The saturation field of a Heisenberg magnet on an infinite stub chain

Site i has spin sᵢ and spin vector Sᵢ (ħ = 1). H is the sum of h over all shifts of the site numbers by multiples of 3. When −BΣᵢ Sᵢᶻ is added, the fully polarized state is a ground state exactly when B ≥ B*. Enclose B* for
  (a) h = S₁·S₂ + S₁·S₃ + 2S₃·S₄, with spin 1 on sites 1 and 3; 1/2 on site 2
  (b) h = 2S₁·S₂ + 3S₁·S₃ + 3S₃·S₄, with all spins 1/2
  (c) h = 2S₁·S₂ + S₁·S₃ + S₃·S₄, with all spins 3/2
  (d) h = S₁·S₂ + S₁·S₃ + 3S₃·S₄, with spin 2 on site 1; 1 on site 2; 3/2 on site 3

Bounds are rounded outwards (lower ones down, upper ones up). Percentages come from the rounded numbers as printed.

(a) Put nᵢ = sᵢ − Sᵢᶻ ≥ 0 and let J be the couplings. Counted from the polarized state, the energy is Σ Jnᵢnⱼ + Σ (B − Σⱼ Jsⱼ)nᵢ plus the transverse exchange. With |A|² = A†A, that exchange is the cross part of W/2, where
  W = (1/4)|S₁⁺ + 4S₂⁺|² + |S₁⁺ + S₃⁺|² + (5/7)|S₃⁺ + S₄⁺|² + (3/28)|4S₃⁺ + 3S₄⁺|² + translates.
The rest of W is Σ κᵢSᵢ⁻Sᵢ⁺, and Sᵢ⁻Sᵢ⁺ = nᵢ(2sᵢ + 1 − nᵢ) ≤ 2sᵢnᵢ. Both W and Σ Jnᵢnⱼ are nonnegative and can be dropped. So no number of flips lowers the energy once B ≥ Σⱼ Jsⱼ + κᵢsᵢ at every site:
site | Σⱼ Jsⱼ | κᵢ | field
1 | 7/2 | 1/4 + 1 + 5/7 + 27/28 = 41/14 | 45/7
2 | 1 | 4 | 3
3 | 3 | 1 + 5/7 + 12/7 = 24/7 | 45/7
So B* ≤ 45/7.

One magnon, made by Σ uᵢSᵢ⁻, lowers the energy if B < Σ Jsᵢsⱼ(uᵢ − uⱼ)²/Σ sᵢuᵢ². With u = (5, −1, −5) in every cell,
  B* ≥ [(1/2)·6² + 3·10²]/[2·5² + (1/2)·1²] = 636/101 ≥ 6.2970.

Hence 6.2970 ≤ B* ≤ 6.4286, a gap of 2.1% of the lower bound.

(b) Now
  W = (1/2)|S₁⁺ + 4S₂⁺|² + (1/4)|3S₁⁺ + 4S₃⁺|² + (12/7)|S₃⁺ + S₄⁺|² + (3/28)|4S₃⁺ + 3S₄⁺|² + translates.
It is enough that B reach these fields:
site | Σⱼ Jsⱼ | κᵢ | field
1 | 4 | 1/2 + 9/4 + 12/7 + 27/28 = 38/7 | 47/7
2 | 1 | 8 | 5
3 | 3 | 4 + 12/7 + 12/7 = 52/7 | 47/7
So B* ≤ 47/7.

With u = (5, −1, −4) in every cell,
  B* ≥ [(1/2)·6² + (3/2)·9²]/[(1/2)·5² + (1/2)·1² + (1/2)·4²] = 93/14 ≥ 6.6428.

Hence 6.6428 ≤ B* ≤ 6.7143, a gap of 1.1% of the lower bound.

(c) Now
  W = |S₁⁺ + 2S₂⁺|² + (1/2)|S₁⁺ + 2S₃⁺|² + (1/2)|2S₃⁺ + S₄⁺|² + translates.
It is enough that B reach these fields:
site | Σⱼ Jsⱼ | κᵢ | field
1 | 6 | 1 + 1/2 + 1/2 = 2 | 9
2 | 3 | 4 | 9
3 | 3 | 2 + 2 = 4 | 9
So B* ≤ 9.

With u = (2, −1, −1) in every cell,
  B* ≥ [9·3²]/[(3/2)·2² + 3·1²] = 9. The bounds meet, so B* = 9.

(d) Now
  W = (1/4)|S₁⁺ + 4S₂⁺|² + |S₁⁺ + S₃⁺|² + (3/2)|S₃⁺ + S₄⁺|² + (1/8)|4S₃⁺ + 3S₄⁺|² + translates.
It is enough that B reach these fields:
site | Σⱼ Jsⱼ | κᵢ | field
1 | 7 | 1/4 + 1 + 3/2 + 9/8 = 31/8 | 59/4
2 | 2 | 4 | 6
3 | 8 | 1 + 3/2 + 2 = 9/2 | 59/4
So B* ≤ 59/4.

With u = (−5, 1, 6) in every cell,
  B* ≥ [2·6² + 12·11²]/[2·5² + 1² + (3/2)·6²] = 508/35 ≥ 14.5142.

Hence 14.5142 ≤ B* ≤ 14.75, a gap of 1.6% of the lower bound.